An undecomino in the magnetic field B = 1.5

· ■ ■ · ·
· ■ ■ ■ ■
■ ■ ■ · ·
■ ■ · · ·

These unit squares have the origin at the picture's lower left corner. Bound the lowest eigenvalue λ₁ of the continuum (−i∇ − A)², with curl A = B and hard walls.

Bounds, including that on |A|, are rounded outwards (lower ones down, upper ones up). Percentages come from the printed bounds.

The flux is 1.5×11/2π = 2.63 quanta. Take A = B(0.1x − 0.6y + 1.1, 0.4x − 0.1y − 0.6).

hull corner | A/B | squared
(3, 4) | (−1, 0.2) | 1.04
(1, 4) | (−1.2, −0.6) | 1.8
(0, 2) | (−0.1, −0.8) | 0.65
(0, 0) | (1.1, −0.6) | 1.57
(2, 0) | (1.3, 0.2) | 1.73
(5, 2) | (0.4, 1.2) | 1.6
(5, 3) | (−0.2, 1.1) | 1.25

So |A| ≤ 1.35B, and by the triangle inequality no √λₙ moves faster than 1.35 per unit of B. If the bound so carried for level n exceeds Ritz value n − 1, Lehmann–Goerisch restores tight lower bounds below n. Each step thus spends at least one level. At B = 0, where Lehmann–Goerisch starts the chain from Liu's bound on a higher level, 2.9920 ≤ λ₁ ≤ 2.9925. Each row carries one bound to the next field, checks it against the Ritz value below it, and encloses λ₁ there.

at the old B | new B | carried bound | Ritz | λ₁
λ₂₀ ≥ 30.83 | 0.09 | (√30.83 − 0.1215)² ≥ 29.49 | λ₁₉ ≤ 29.14 | 2.992 to 2.994
λ₁₉ ≥ 28.85 | 0.15 | (√28.85 − 0.081)² ≥ 27.98 | λ₁₈ ≤ 27.73 | 2.994 to 2.995
λ₁₈ ≥ 27.58 | 0.18 | (√27.58 − 0.0405)² ≥ 27.15 | λ₁₇ ≤ 26.99 | 2.995 to 2.996
λ₁₇ ≥ 26.79 | 0.22 | (√26.79 − 0.054)² ≥ 26.23 | λ₁₆ ≤ 25.86 | 2.997 to 2.998
λ₁₆ ≥ 25.66 | 0.35 | (√25.66 − 0.1755)² ≥ 23.91 | λ₁₅ ≤ 23.62 | 3.004 to 3.006
λ₁₅ ≥ 23.45 | 0.41 | (√23.45 − 0.081)² ≥ 22.67 | λ₁₄ ≤ 22.51 | 3.009 to 3.011
λ₁₄ ≥ 22.34 | 0.46 | (√22.34 − 0.0675)² ≥ 21.70 | λ₁₃ ≤ 21.54 | 3.014 to 3.015
λ₁₃ ≥ 21.35 | 0.56 | (√21.35 − 0.135)² ≥ 20.12 | λ₁₂ ≤ 19.93 | 3.024 to 3.026
λ₁₂ ≥ 19.84 | 0.62 | (√19.84 − 0.081)² ≥ 19.12 | λ₁₁ ≤ 18.98 | 3.032 to 3.033
λ₁₁ ≥ 18.86 | 0.8 | (√18.86 − 0.243)² ≥ 16.80 | λ₁₀ ≤ 16.66 | 3.059 to 3.060
λ₁₀ ≥ 16.58 | 0.91 | (√16.58 − 0.1485)² ≥ 15.39 | λ₉ ≤ 15.24 | 3.078 to 3.080
λ₉ ≥ 15.16 | 1.05 | (√15.16 − 0.189)² ≥ 13.72 | λ₈ ≤ 13.64 | 3.107 to 3.108
λ₈ ≥ 13.56 | 1.17 | (√13.56 − 0.162)² ≥ 12.39 | λ₇ ≤ 12.32 | 3.135 to 3.136
λ₇ ≥ 12.26 | 1.24 | (√12.26 − 0.0945)² ≥ 11.60 | λ₆ ≤ 11.54 | 3.152 to 3.154
λ₆ ≥ 11.42 | 1.28 | (√11.42 − 0.054)² ≥ 11.05 | λ₅ ≤ 10.99 | 3.163 to 3.164
λ₅ ≥ 10.88 | 1.46 | (√10.88 − 0.243)² ≥ 9.335 | λ₄ ≤ 9.218 | 3.213 to 3.215
λ₄ ≥ 9.126 | 1.5 | (√9.126 − 0.054)² ≥ 8.802 | λ₃ ≤ 6.693 | 3.22610 to 3.22680

After 17 steps with 1666 quintic functions (6.4 s), 3.22610 ≤ λ₁ ≤ 3.22680, a width of 0.30% of the magnetic shift, which is about 3.22680 − 2.9920 = 0.2348. Also 4.646 ≤ λ₂ ≤ 4.648 and 6.690 ≤ λ₃ ≤ 6.693. The Landau bound λ₁ ≥ B reaches 46% of λ₁, and the diamagnetic bound, which is the field-free 2.9920, reaches 93%. Uncertified, the field-free state has the position covariance C ≈ [0.248, 0.144; 0.144, 0.445], so its shift B² det C/tr C ≈ 0.291 in the best linear gauge is 1.24 times the true one.